Hydrogen in a spherical cavity with a harmonic potential and a Neumann wall: local-energy bounds

In atomic units, H = −½∇² − 1/r + 0.005r² acts in the 3D continuum region r < 5, with ∂ψ/∂r = 0 at r = 5. Bound E, the lowest level with ℓ = 1, from both sides. Levels are counted within that sector.

Bounds are rounded outwards (lower ones down, upper ones up). Gaps come from the printed numbers.

Put r = 5x and write the radial function as r f(x). On 0 < x < 1,
  Hf = [−4x f″ − 16f′ − (40 − 25x³)f]/(200x).
The boundary condition is f′(1) = −f(1). If f > 0 inside, E lies between the extremes of the local energy e = Hf/f (Barta). For e to stay finite, f needs f′(0) = −(5/2)f(0) (the cusp).

For f = a₀ + a₁x + a₂x² that means 5a₀ + 2a₁ = 0 and a₀ + 2a₁ + 3a₂ = 0, so f = 6 − 15x + 8x². It has a zero between 0 and 3/4, since f(3/4) = −3/4, and gives no bound.

Degree 3 allows:
  f = 4 − 10x + 12x² − 5x³,
  f′ = −10 + 24x − 15x²,
  f″ = 24 − 30x,
  200x·Hf = −80x − 120x² + 300x³ − 250x⁴ + 300x⁵ − 125x⁶,
  e = (−16 − 24x + 60x² − 50x³ + 60x⁴ − 25x⁵)/(160 − 400x + 480x² − 200x³).
Expand both polynomials in x^j(1 − x)^(5 − j):
j | numerator | denominator | ratio
0 | −16 | 160 | −0.100
1 | −104 | 400 | −0.260
2 | −196 | 480 | −0.408
3 | −174 | 440 | −0.395
4 | −36 | 240 | −0.150
5 | 5 | 40 | 0.125
The denominators are positive, so f has no other zero and e is a weighted mean of the ratios. Rows 2 and 5, rounded outwards, prove −0.409 ≤ E ≤ 0.125. Subdivision sharpens that to −0.297 ≤ E ≤ 0.125, with e least near x = 0.50.

Degree 6 does better:
  f = 18 − 45x + 55x² − 43x³ + 25x⁴ − 10x⁵ + 2x⁶,
  f′ = −45 + 110x − 129x² + 100x³ − 50x⁴ + 12x⁵,
  f″ = 110 − 258x + 300x² − 200x³ + 60x⁴,
  200x·Hf = −400x + 896x² − 630x³ − 525x⁴ + 1343x⁵ − 1155x⁶ + 625x⁷ − 250x⁸ + 50x⁹,
  e = (−400 + 896x − 630x² − 525x³ + 1343x⁴ − 1155x⁵ + 625x⁶ − 250x⁷ + 50x⁸)/(3600 − 9000x + 11000x² − 8600x³ + 5000x⁴ − 2000x⁵ + 400x⁶).
Expand both polynomials in x^j(1 − x)^(8 − j):
j | numerator | denominator | ratio
0 | −400 | 3600 | −0.1111
1 | −2304 | 19800 | −0.1164
2 | −5558 | 48800 | −0.1139
3 | −7889 | 70000 | −0.1127
4 | −7372 | 64000 | −0.1152
5 | −4673 | 38600 | −0.1211
6 | −1866 | 15200 | −0.1228
7 | −426 | 3600 | −0.1183
8 | −46 | 400 | −0.1150
Rows 6 and 0 prove −0.1228 ≤ E ≤ −0.1111. Subdivision sharpens that to −0.1194 ≤ E ≤ −0.1111, with e least near x = 0.78.

The next level in the sector is Δ ≈ 0.425 higher. Polynomials fitted to flatten e about a numerical solution's energy, checked exactly, give:
degree | lower | upper | gap/Δ | seconds
4 | −0.136 | −0.095 | 0.096 | 0.007
6 | −0.1180 | −0.1166 | 0.0033 | 0.009
8 | −0.117340 | −0.117317 | 5.4e-5 | 0.01
10 | −0.11732878 | −0.11732842 | 8.5e-7 | 0.02

At E ≈ −0.1173 the eigenfunction's series begins 1 − 2.5x + 3.09x² − 2.53x³ + 1.77x⁴ − 1.20x⁵, and f/18 begins 1 − 2.5x + 3.06x² − 2.39x³ + 1.39x⁴ − 0.556x⁵. The printed f of degree 6 has ⟨r⟩ ≈ 3.589, against 3.593 for the eigenfunction (both uncertified). Its bounds are 0.020 Δ apart, while its mean energy is only 7.3e-6 Δ above E (from unrounded values).

The sector's lowest level of H + gr² is concave in g, with slope ⟨r²⟩. Local-energy bounds put it above −0.1159408 at g = 0.0001, above −0.1187185 at g = −0.0001 and below −0.1173286 at g = 0. The two chords give 13.878 ≤ ⟨r²⟩ ≤ 13.899.